²³Na in the d5/2–s1/2–d3/2 shell model with a Gaussian force, spin 7/2

²³Na is modelled as three protons and four neutrons outside an inert ¹⁶O core, in the finite basis of the orbits 0d5/2, 1s1/2 and 0d3/2 at ε = 0, 0.9 and 5.1 MeV. They interact only through the force v exp(−r₁₂²/(0.6 b)²), for oscillator orbitals of length b, with v = −72, −48, 24 and 120 MeV in triplet-even, singlet-even, triplet-odd and singlet-odd states. Bound E, the lowest of the 2,346 levels with spin I = 7/2.

Bounds are rounded outwards (lower ones down, upper ones up). Gaps come from the printed numbers, and each set of other percentages is rounded to sum to 100%, counting any unlisted rest.

Diagonal elements of the interaction V, in MeV:
d5/2–d5/2, J = 0…5: −1.52, −0.50, −0.29, −0.68, −0.13, −1.63
d5/2–s1/2, J = 2, 3: −0.06, −1.43 (T = 0) and −0.50, 0.17 (T = 1)
d5/2–d3/2, J = 1…4: −2.88, −1.36, −0.48, −1.63 (T = 0) and 0.31, −0.03, 0.11, −0.85 (T = 1)
s1/2–s1/2, J = 0, 1: −1.35, −2.02
s1/2–d3/2, J = 1, 2: −1.43, −0.52 (T = 0) and 0.17, −0.28 (T = 1)
d3/2–d3/2, J = 0…3: −0.91, −0.54, −0.16, −1.28
Between J = 0 pairs in d5/2, s1/2, d3/2, V ≈ [−1.52, −0.53, −1.49; −0.53, −1.35, −0.43; −1.49, −0.43, −0.91].

Average over all determinants of protons (d5/2)³, neutrons (d5/2)⁴. Pair counts times means of the unrounded V, isospin 0 then 1, are 7·(−1.1536) + 14·(−0.2748) for d5/2–d5/2. With Σε = 0, this centroid, taken without regard to spin, is −11.92.

H is the sum over 21 pairs of V + (ε₁ + ε₂)/6, whose lowest eigenvalues, with their (J, T), are at least −3.936 (1, 0), −2.547 (0, 1), −2.104 (3, 0) and −1.635 (5, 0). So E ≥ 21·(−3.936) ≥ −82.66. By Sasaki's bound one pair state holds at most (7 − 1)/2 = 3 pairs, so filling the multiplets gives E ≥ 9·(−3.936) + 9·(−2.547) + 3·(−2.104) ≥ −64.66.

Minimizing ⟨H⟩ over two-body density matrices that obey necessary conditions gives a lower bound. Coupled to good angular momentum, the matrix has 63 entries, with ⟨I²⟩ = 63/4 (which fixes the spin only on average) and ⟨T²⟩ ≥ 3/4. D, Q and G require ⟨O†O⟩ ≥ 0 for O = aa, a†a† and a†a, and T1 and T2 require ⟨O†O + OO†⟩ ≥ 0 for a†a†a† and a†a†a, in blocks labelled by the rank and isospin of O. Where a row's optimum clearly violates a block not yet imposed, one is named.
conditions | blocks, largest size | E ≥ | gap | violated eigenvalue | time
D | 10, 5 | −44.33 | 543% | G(1, 0): −2.7 | 20 ms
DQ | 20, 5 | −44.30 | 542% | G(1, 0): −2.5 | 40 ms
DG | 22, 8 | −22.89 | 118% | T2(5/2, 1/2): −0.15 | 60 ms
DQG | 32, 8 | −22.89 | 118% | T2(5/2, 1/2): −0.15 | 80 ms
+T1 | 45, 22 | −22.80 | 116% | T2(5/2, 1/2): −0.14 | 0.1 s
+T2 | 60, 66 | −20.44 | 69% | – | 0.8 s
From above, diagonalization (7,653 states, 0.5 s) gives −16.96. So −20.44 ≤ E ≤ −16.96 MeV, with the lower bound from the +T2 row, whose own certificate isn't printed. Gaps to that upper bound are shares of 5.04 MeV, the trial state's gain below the centroid.

In the trial state, the DQG certificate's squares make up its gap of 5.93 MeV (G 78%, D 22%). Of its 12 G blocks, these matter most. Listed, from unrounded values, are the lowest eigenvalue at the DQ optimum, the MeV lost if the block is dropped, its squares' value in the trial state, and the main transitions in its leading square.
block | eigenvalue | loss | value | transitions
(1, 1) | −0.82 | 2.6 | 1.22 | 50% d3/2→d5/2, 20% d5/2→d5/2, 15% s1/2→s1/2
(1, 0) | −2.50 | 2.1 | 0.31 | 52% d3/2→d5/2, 32% d3/2→d3/2, 10% s1/2→s1/2
(3, 0) | −1.19 | 1.7 | 0.96 | 44% d3/2→d5/2, 38% d3/2→d3/2, 17% d5/2→d5/2
(2, 0) | −1.20 | 1.1 | 0.71 | 55% d3/2→s1/2, 24% s1/2→d5/2, 13% d5/2→s1/2
(2, 1) | −0.18 | 0.81 | 0.49 | 33% d3/2→d5/2, 24% d3/2→s1/2, 18% d3/2→d3/2
(3, 1) | −0.12 | 0.21 | 0.75 | 34% d3/2→d5/2, 33% d5/2→d5/2, 16% s1/2→d5/2
(0, 1) | −0.59 | 0.099 | 0.15 | 74% d3/2→d3/2, 13% d5/2→d5/2, 13% s1/2→s1/2

The orbits' occupations (uncertified), and the number of pairs in the fullest J = 0 isotriplet:
optimum | d5/2 | s1/2 | d3/2 | pairs
DQ | 4.22 | 2.02 | 0.76 | 13.50
DQG | 4.93 | 1.43 | 0.64 | 1.63
+T1 | 4.91 | 1.37 | 0.72 | 1.68
+T2 | 5.29 | 1.15 | 0.56 | 1.63
diagonalization | 5.31 | 1.33 | 0.36 | 1.29

With ⟨H⟩ ≤ −16.96 added, the last rung proves that the lowest state has, on average, 2.55 to 6.96 nucleons in d5/2, 0.00 to 3.89 in s1/2 and 0.00 to 1.86 in d3/2.